Building the Kantorovich potential of seven electrons on 7 sites of a simple cubic lattice

A finite lattice model has seven electrons, at most two per site. The sites are A (0,0,0), B (0,1,0), C (1,1,0), D (1,2,0), E (0,1,1), F (1,1,1), G (0,1,2). The Coulomb pair energy 100/r is rounded to w = 100, 71, 58, 50, 45, 41 at squared distances r² = 1, 2, 3, 4, 5, 6. A pair on one site has w = 300. The mean occupations are ρ = A 0.6, B 1.2, C 1, D 1.5, E 0.9, F 1.2, G 0.6. A plan is a mixture of configurations (lists of occupied sites) with these means, and V is the least mean repulsion of any plan. No quantum state with these occupations has less.

The pair energies are
    A   B   C   D   E   F   G
A 300 100  71  45  71  58  45
B     300 100  71 100  71  50
C         300 100  71 100  45
D             300  58  71  41
E                 300 100 100
F                     300  71
G                         300

Given any potential u on the sites, call a configuration's repulsion minus its sum of u its net energy. If c is the lowest of the 393 net energies, averaging gives V ≥ c + Σ u_i ρ_i. Start from u = 0. The lowest configuration is ABCDEFG, so V ≥ c = 1539.

If every lowest configuration has at most k electrons in a set S, but ρ(S) > k, raising u on S by δ gains δ(ρ(S) − k), until a fuller configuration ties. Each step scans many sets for an S with a large gain. It lists the configurations that are lowest, then one that ties with them soonest and its present net energy.
1. S = BCDEF has ρ = 5.8 but gets 5 from ABCDEFG. BCDDEFG has 6 there, at 1790, so δ = 251. Now u = (0, 251, 251, 251, 251, 251, 0), c = 284, V ≥ 1739.8.
2. S = ABDF has ρ = 4.5 but gets 4 from ABCDEFG, BCDDEFG. ABCDDEF has 5 there, at 1832 − 251 − 251 − 251 − 251 − 251 − 251 = 326, so δ = 42. Now u = (42, 293, 251, 293, 251, 293, 0), c = 116, V ≥ 1760.8.
3. S = BF has ρ = 2.4 but gets 2 from ABCDDEF, ABCDEFG, BCDDEFG. BBCDEFG has 3 there, at 1841 − 293 − 293 − 251 − 293 − 251 − 293 = 167, so δ = 51. Now u = (42, 344, 251, 293, 251, 344, 0), c = 14, V ≥ 1781.2.
4. S = ABCDFG has ρ = 6.1 but gets 6 from ABCDDEF, ABCDEFG, BBCDEFG, BCDDEFG. BBCDFFG has 7 there, at 1996 − 344 − 344 − 251 − 293 − 344 − 344 = 76, so δ = 62. Now u = (104, 406, 313, 355, 251, 406, 62), c = −358, V ≥ 1787.4.
5. S = EF has ρ = 2.1 but gets 2 from ABCDDEF, ABCDEFG, BBCDEFG, BBCDFFG, BCDDEFG. ABCDEFF has 3 there, at 1887 − 104 − 406 − 313 − 355 − 251 − 406 − 406 = −354, so δ = 4. Now u = (104, 406, 313, 355, 255, 410, 62), c = −366, V ≥ 1787.8.

The lowest configurations can now be mixed into ρ, and such a plan attains the bound:
probability | configuration | repulsion | sum of u
0.3 | ABCDDEF | 1832 | 2198
0.2 | ABCDEFG | 1539 | 1905
0.2 | BCDDEFG | 1790 | 2156
0.1 | ABCDEFF | 1887 | 2253
0.1 | BBCDEFG | 1841 | 2207
0.1 | BBCDFFG | 1996 | 2362
Hence V = 0.3·1832 + 0.2·1539 + 0.2·1790 + 0.1·1887 + 0.1·1841 + 0.1·1996 = 1787.8, which is 923.66 below the mean field, ½Σ_ij w_ij ρ_i ρ_j = 2711.46. Relative to that 923.66, the gap was 27% initially, 5.2% after step 1, 0.71% after step 3 and 0.043% after step 4.

A state with this density exceeds V by its mean net energy above c. The next configurations are BBCDEFF (8 above), ABCDFFG (16 above), BCDDEFF (17 above), BCDEFFG (17 above), BBCDDEF (21 above) and BBCDDFG (25 above). So any state with this density, quantum or classical, whose repulsion is at most 1788.6 has at least 90% of its probability on the six lowest ones.